Moment hierarchy for the spin-1/2 Heisenberg model on the kagome lattice with centred hexagons, J = (0.5, 1)

Spins 1/2 sit on the infinite kagome lattice with centred hexagons. Its 2D cell has four sites (A1 to A3, B), and A2(0,1) is A2 shifted by (0,1) cells. Each cell's twelve bonds form two symmetry classes:
class 1, J₁ = 0.5: A1–A2, A1–A2(0,1), A1–A3, A1–A3(−1,1), A2–A3, A2–A3(−1,0) (making a connected net)
class 2, J₂ = 1: A1–B, A1–B(−1,0), A2–B(−1,0), A2–B(0,−1), A3–B, A3–B(0,−1) (spokes, making a connected net)
H = Σ J Sᵢ·Sⱼ counts each bond once, with ħ = 1. Bound the ground-state energy per site, e.

Bounds and proved ranges are rounded outwards (lower ends down, upper ends up), and a tiny safety margin can shift even round values. Gaps and percentages come from the printed numbers.

Let c₁, c₂ be the means of ⟨S·S⟩ over each class. Then e = 0.75 c₁ + 1.5 c₂. Squares give a first bound. Their four-spin terms cancel by S×S = iS, and an unbonded pair is given its extreme S·S.
Let S be A1's spin, and L₁ the sum over A2, A2(0,1), A3, A3(−1,1) and L₂ the sum over B, B(−1,0). For U = −3S − 0.5 L₁ − 0.5 L₂ + iS×(L₁ + L₂) and V = 1.5 + S·(L₁ + L₂),
  0 ≤ U†·U + V² = 9 + 10S·L₁ + 10S·L₂ + L₁² + 2L₁·L₂ + L₂².
On average S·L₁ = 4c₁, S·L₂ = 2c₂, L₁² ≤ 5 + 4c₁, L₁·L₂ ≤ 1 + 4c₂ and L₂² ≤ 2, so 44c₁ + 28c₂ ≥ −18.
Let S be B's spin, and L₂ the sum over A1, A1(1,0), A2(1,0), A2(0,1), A3, A3(0,1). For U = −3S − 0.5 L₂ + iS×L₂ and V = 1.5 + S·L₂,
  0 ≤ U†·U + V² = 9 + 10S·L₂ + L₂².
On average S·L₂ = 6c₂ and L₂² ≤ 9 + 12c₁, so 12c₁ + 60c₂ ≥ −18.
Multiplying by 0.01172 and 0.01953 and adding gives e ≥ −0.5625 + R, with the remainder R = −0.00004 c₁ + 0.00004 c₂. Since c₁ ≤ 1/4 and c₂ ≥ −3/4, R ≥ −0.00004. So e ≥ −0.5626.

Any state bounds e from above. These repeat a unit along the given cell vectors, perhaps with commuting or disjoint gates on top, so that interval arithmetic can evaluate them on the infinite lattice.
optimized unit | repeated by | e ≤
twelve unentangled spins | (1,1) (1,−2) | −0.2812
twelve spins with 36 commuting gates exp(−iθSᶻSᶻ), one a bond, in local axes | (1,1) (1,−2) | −0.3817
one 12-site cluster | (1,1) (1,−2) | −0.3759
one 12-site cluster joined by two 4-site gates | (1,1) (1,−2) | −0.4012

The matrix ⟨P†Q⟩ over any list of operators is positive semidefinite in every state. A ground state averaged over symmetries keeps its energy, so entries can be equated under translations and 12 point operations, and many vanish or coincide by spin symmetries and time reversal. Optimizing over the remaining entries, or moments, is a semidefinite program, whose dual certificate is verified in interval arithmetic. Lists are centred on A1 and B, with 1 included, and reach is the sum of an operator's sites' distances from the centre, in bonds. For example, with A1, A2, B as sites 0 to 2, the matrix's real part, summed over components, includes
P \ Q | S₀ | S₁ | S₂ | iS₀×S₁ | iS₀×S₂
S₀ | 3/4 | c₁ | c₂ | −c₁ | −c₂
S₁ | c₁ | 3/4 | ⟨S₁·S₂⟩ | c₁ | 0
S₂ | c₂ | ⟨S₁·S₂⟩ | 3/4 | 0 | c₂
iS₀×S₁ | −c₁ | c₁ | 0 | 3/8 − (1/2)c₁ | (1/2)⟨S₁·S₂⟩
iS₀×S₂ | −c₂ | 0 | c₂ | (1/2)⟨S₁·S₂⟩ | 3/8 − (1/2)c₂

rung | operators added (how many at each centre) | moments | e ≥ | relative gap to −0.4012 | uncertified c₁, c₂ | seconds
1 | Sᵢ to reach 1 (7+7) | 7 | −0.8438 | 110% | −0.37, −0.38 | <0.1
2 | Sᵢ to reach 4 (61+61) | 58 | −0.8438 | 110% | −0.37, −0.38 | <0.1
3 | Sᵢ·Sⱼ on bonds to reach 5 (72+72) | 195 | −0.5626 | 40% | −0.25, −0.25 | 0.2
4 | Sᵢ×Sⱼ on bonds to reach 5 (72+72) | 467 | −0.4818 | 20% | −0.15, −0.25 | 0.9
5 | rank-2 SᵢSⱼ on bonds to reach 5 (72+72) | 467 | −0.4818 | 20% | −0.15, −0.25 | 1
6 | products of spins two steps apart to reach 2 (63+63) | 998 | −0.4644 | 16% | −0.18, −0.22 | 2
7 | three-spin products to reach 2 (60+60) | 1392 | −0.4570 | 14% | −0.18, −0.21 | 3
8 | three-spin products to reach 4 (276+276) | 4451 | −0.4511 | 12% | −0.18, −0.21 | 34
Rank 2 is the symmetric traceless part of the tensor product, and pairs two steps apart get all three products. Three-spin products live on connected triples, as Sᵢ(Sⱼ·Sₖ) and Sᵢ·(Sⱼ×Sₖ). The levels of a six-arm star require 6c₂ ≥ −2, but rungs 1 and 2 have −2.28 and −2.28. Rung 3 has −1.50.

Starting from rung 7's −0.4570, each group of operators is either dropped or extended by one shell, and the extensions' gains were used to choose rung 8:
operators | e ≥ if dropped | next reach (how many) | moments | e ≥ if extended
Sᵢ | −0.4629 | 5 (91+91) | 1761 | −0.4568
Sᵢ·Sⱼ on bonds | −0.4579 | 6 (90+90) | 1476 | −0.4569
Sᵢ×Sⱼ on bonds | −0.4614 | 6 (90+90) | 1558 | −0.4566
rank-2 SᵢSⱼ on bonds | −0.4570 | 6 (90+90) | 1642 | −0.4570
products of spins two steps apart | −0.4614 | 3 (135+135) | 1806 | −0.4562
three-spin products | −0.4644 | 3 (156+156) | 1853 | −0.4525
Dropping three-spin products costs most, 0.0074 or 13% of that rung's gap. Of the extensions that were run, that of three-spin products gains most, 0.0045 or 8.1% of that rung's gap. Adding Sᵢ·Sⱼ on bonds gained 0.2812 at first, but only 0.0009 of that is lost by dropping them now.

Rung 8 raises the −0.5626 worked out above to −0.4511, with a separate certificate that isn't printed. So −0.4511 ≤ e ≤ −0.4012, which is 0.1200 to 0.1699 below the unentangled state's −0.2812. Diagonalizing 20 sites with periods (2,−3) (1,1) gives an uncertified −0.4400. Minimizing and maximizing a mean under rung 7 and e ≤ −0.4012 bounds it too.
symmetry-averaged mean | rung 8, uncertified | best trial state | proved range
c₁ | −0.175 | −0.149 | −0.223 to 0.008
c₂ | −0.213 | −0.193 | −0.272 to −0.156
S·S on A1–A2(1,0) (2 steps) | 0.183 | not run | ≥ −0.064
S·S on A1–B(0,−1) (2 steps) | 0.139 | not run | −0.114 to 0.242
S·S on A1–A2(−1,0) (3 steps) | −0.098 | not run | −0.249 to 0.205
S·S on A1–B(0,1) (3 steps) | −0.082 | not run | −0.217 to 0.143
S·S on A1–A1(1,1) (4 steps) | 0.173 | not run | not run

At other values of J₁, rung 7 and a state with commuting gates, its repeating unit and angles chosen afresh for each row, give these bounds, beside the rung's uncertified means:
J₁ | e ≥ | e ≤ | relative gap | c₁ | c₂ | S·S on A1–A2(1,0)
−0.1 | −0.5242 | −0.5149 | 1.8% | 0.23 | −0.33 | 0.24
0.1 | −0.4542 | −0.4454 | 2.0% | 0.23 | −0.33 | 0.24
0.3 | −0.4088 | −0.3767 | 8.5% | −0.12 | −0.24 | 0.22
0.7 | −0.5132 | −0.4281 | 20% | −0.19 | −0.21 | 0.17
0.9 | −0.5720 | −0.4767 | 20% | −0.20 | −0.20 | 0.16
1.3 | −0.6933 | −0.5781 | 20% | −0.21 | −0.20 | 0.16